The binding threshold of a well with an algebraic tail in two dimensions

(a) A particle in two dimensions has H = −∇² + V with V = gP and P = 1/(1 + r²)³ − 2/(1 + r²)⁴ (ħ²/2m = 1). Enclose the coupling g* > 0 above which it has a negative level with angular momentum ℓ = 3.
(b) As in (a), with P = 1/(1 + r²)³ − 5/(1 + r²)⁴.

Bounds are rounded outwards (lower ones down, upper ones up). Gaps and percentages come from the rounded numbers as printed.

(a) Writing ψ = r³e^(3iθ)f(r) makes f a radial function in 8 dimensions, with ∇²f = f″ + 7f′/r and weight r⁷. Put y = 1/(1 + r²) ∈ (0, 1], so that y′ = −2ry², r² = 1/y − 1 and P = y³ − 2y⁴. For real W(r), integrating ‖f′ + Wf‖² by parts gives H = A†A + U, with A = d/dr + W and U = V + div W − W², where div W = W′ + 7W/r. As A†A ≥ 0, H ≥ inf U, and a number lies under U if the difference can be written with no negative term. If U ≥ 0 at some g, nothing binds there or at any smaller g.

At g = 168, W = r(4y + 17y²) has
  div W = 24y + 76y² + 68y³ and W² = 16y + 120y² + 153y³ − 289y⁴
  U = 8y − 44y² + 83y³ − 47y⁴ = y(1 − y)[47(y − 18/47)² + 52/47] ≥ 0
so g* ≥ 168.

Take f = φ = y⁹. Averaging over the normalized φ², ⟨yⁿ⁺¹⟩/⟨yⁿ⟩ = (n + 14)/(n + 18), so ⟨y⟩ = 7/9, ⟨y²⟩ = 35/57, ⟨y³⟩ = 28/57 and ⟨y⁴⟩ = 68/171. Then
  kinetic = ⟨324y − 324y²⟩ = 252 − 3780/19 = 1008/19
  potential/g = ⟨y³ − 2y⁴⟩ = 28/57 − 136/171 = −52/171
so it binds once g > (1008/19)/(52/171) = 2268/13, and g* ≤ 2268/13 < 174.5.

So 168.0 ≤ g* ≤ 174.5, a gap of 3.8% of g* itself. Numerically (uncertified) g* ≈ 172.45. On the same scale the lower bound misses it by 2.6%, and the upper by 1.2%.

(b) Put y = 1/(1 + r²) ∈ (0, 1], so that y′ = −2ry², r² = 1/y − 1 and P = y³ − 5y⁴.

At g = 32, W = r(3y + 14y²) has
  div W = 18y + 62y² + 56y³ and W² = 9y + 75y² + 112y³ − 196y⁴
  U = 9y − 13y² − 24y³ + 36y⁴ = 36y²(y − 2/3)² + 24y(y − 29/48)² + 23y/96 ≥ 0
so g* ≥ 32.

Take f = φ = y⁶. Averaging over the normalized φ², ⟨yⁿ⁺¹⟩/⟨yⁿ⟩ = (n + 8)/(n + 12), so ⟨y⟩ = 2/3, ⟨y²⟩ = 6/13, ⟨y³⟩ = 30/91 and ⟨y⁴⟩ = 22/91. Then
  kinetic = ⟨144y − 144y²⟩ = 96 − 864/13 = 384/13
  potential/g = ⟨y³ − 5y⁴⟩ = 30/91 − 110/91 = −80/91
so it binds once g > (384/13)/(80/91) = 168/5, and g* ≤ 168/5 = 33.6.

So 32.00 ≤ g* ≤ 33.60, a gap of 4.8% of g* itself. Numerically (uncertified) g* ≈ 33.104. On the same scale the lower bound misses it by 3.3%, and the upper by 1.5%.